Lower bounds from smaller clusters, for charges (−1, +3, −1, −1, −1) of masses (10, 3, 3, 1, 1) in a plane

Five point charges move in a continuous plane, with H = Σ pᵢ²/2mᵢ + Σᵢ<ⱼ qᵢqⱼ/rᵢⱼ and ħ = 1. Particles 1 to 5 have charges −1, +3, −1, −1, −1 and masses 10, 3, 3, 1, 1. E is the bottom of the spectrum, at zero total momentum, with identical particles symmetric in space. Labels such as 12 name groups of particles. Bound E by splitting H.

Bounds are rounded outwards (lower ones down, upper ones up). Gaps, and percentages of them, come from the printed numbers.

If H is split into pieces, E is at least the sum of their ground energies. An attraction −g/r with kinetic energy νk²/2, where the momentum k is conjugate to the separation, has the ground energy −2g²/ν. An isolated pair has ν = 1/mᵢ + 1/mⱼ:
attracting pairs | g | ν | energy alone
12 | 3 | 13/30 | −41.54
23 | 3 | 2/3 | −27
24, 25 | 3 | 4/3 | −13.5

Drop the repulsions (13, 14, 15, 34, 35, 45) and divide each particle's kinetic energy equally among its attractions. Rounded down, the pairs get ν₁₂ = 0.1833; ν₂₃ = 5/12; ν₂₄ = ν₂₅ = 13/12, so E ≥ −2[9/0.1833 + 9/(5/12) + 2 × 9/(13/12)] ≥ −174.64. Better, particle 2 gives 0.85 to 12 and 0.15 to 23. Then ν₁₂ = ν₂₃ = 0.3833; ν₂₄ = ν₂₅ = 1, and E ≥ −2[2 × 9/0.3833 + 2 × 9/1] ≥ −129.93.

At zero total momentum p₁ can be eliminated, and any combination Σcₙpₙ with cⱼ − cᵢ = 1 (and c₁ = 0) is conjugate to the separation of i and j. A semidefinite program picks
k₁₂ = p₂ + 0.513p₃ + 0.442p₄ + 0.442p₅, ν₁₂ = 0.392
k₂₃ = −0.236p₂ + 0.764p₃ + 0.029p₄ + 0.029p₅, ν₂₃ = 0.563
k₂₄ = −0.063p₂ − 0.001p₃ + 0.937p₄ + 0.01p₅, ν₂₄ = 1.163
k₂₅ = −0.063p₂ − 0.001p₃ + 0.01p₄ + 0.937p₅, ν₂₅ = 1.163
To three decimals, Σνk² is 0.433p₂² + 0.432p₃² + 1.098p₄² + 1.098p₅² + 0.199p₂·p₃ + 0.2p₂·p₄ + 0.2p₂·p₅ + 0.201p₃·p₄ + 0.201p₃·p₅ + 0.198p₄·p₅, and twice the kinetic energy is 0.433p₂² + 0.433p₃² + 1.1p₄² + 1.1p₅² + 0.2p₂·p₃ + 0.2p₂·p₄ + 0.2p₂·p₅ + 0.2p₃·p₄ + 0.2p₃·p₅ + 0.2p₄·p₅. Unrounded, the latter minus the former is positive semidefinite. So E ≥ −2[9/0.392 + 9/0.563 + 2 × 9/1.163] ≥ −108.85.

A triple can also keep part of a repulsion. Each takes a positive part of the kinetic form, which fixes its three ν (rounded here, with their shares of the isolated values; the rest of each is spent in triples that lack that pair). Its energy is at least inf (hφ)/φ for its Hamiltonian h and any φ > 0 (Barta). Here log φ is a polynomial of 255 terms in compactified distances, and Bernstein expansions verify the infimum. With optimized shares:
123: potential −2.07/r₁₂ − 1.83/r₂₃ + 1/r₁₃, with ν₁₂ = 0.2977 (69%), ν₂₃ = 0.3911 (59%), ν₁₃ = 0.1895 (44%). Its pair 12 alone would have −28.79, and the triple is above −36.632.
124 (and likewise 125): potential −0.465/r₁₂ − 1.11/r₂₄ + 1/r₁₄, with ν₁₂ = 0.06506 (15%), ν₂₄ = 0.35472 (27%), ν₁₄ = 0.21691 (20%). Its pair 24 alone would have −6.947, and the triple is above −7.045.
234 (and likewise 235): potential −0.585/r₂₃ − 1.08/r₂₄ + 1/r₃₄, with ν₂₃ = 0.1290 (19%), ν₂₄ = 0.4197 (31%), ν₃₄ = 0.3325 (25%). Its pair 24 alone would have −5.558, and the triple is above −5.633.
245: potential −0.81/r₂₄ − 0.81/r₂₅ + 1/r₄₅, with ν₂₄ = 0.4470 (34%), ν₂₅ = 0.4470 (34%), ν₄₅ = 0.6667 (33%). Its pair 24 alone would have −2.936, and the triple is above −2.975.
So E ≥ −36.632 − 2 × 7.045 − 2 × 5.633 − 2.975 ≥ −64.97.

From above, 300 correlated Gaussians give E ≤ −62.39, in ball arithmetic. Relative to that energy:
pieces | E ≥ | gap | seconds
pairs, equal shares | −174.64 | 180% | –
pairs, tuned shares | −129.93 | 108% | –
pairs, mixed momenta | −108.85 | 74% | 0.03
triples | −64.97 | 4.1% | 140
Thus −64.97 ≤ E ≤ −62.39, from the row for triples. Triples close 94% of the gap that pairs leave.

The rest is uncertified. The triples' own trial energies add up to −64.36, so up to about 24% of their gap comes from bounding them, and the rest from the splitting. With the repulsions dropped, the best triples would give about −107. In the Gaussian state the repulsion is 12.5 (13), 6.52 (14, 15), 5.90 (34, 35) and 1.47 (45), or 57% of the pairs' gap of 46.46. Each triple's mean in that state exceeds its bound. The last column is the loss, relative to |E|, of the best splitting without that triple and its copies.
triple | mean | excess, over all copies | loss without it
123 | −36.153 | 0.479 | 24%
124 (×2) | −6.630 | 0.830 | 16%
234 (×2) | −5.208 | 0.850 | 12%
245 | −2.567 | 0.408 | 2.8%

The relaxations' optimal ⟨1/r⟩, beside the Gaussian state's:
pairs | coupling | pairs' optimum | triples' optimum | Gaussians
12 | −3 | 30.6 | 27 | 27.3
13 | +1 | dropped | 12 | 12.5
14, 15 | +1 | dropped | 3.3 | 3.26
23 | −3 | 21.3 | 16 | 16.1
24, 25 | −3 | 10.3 | 4.2 | 3.50
34, 35 | +1 | dropped | 2.7 | 2.95
45 | +1 | dropped | 1.1 | 1.47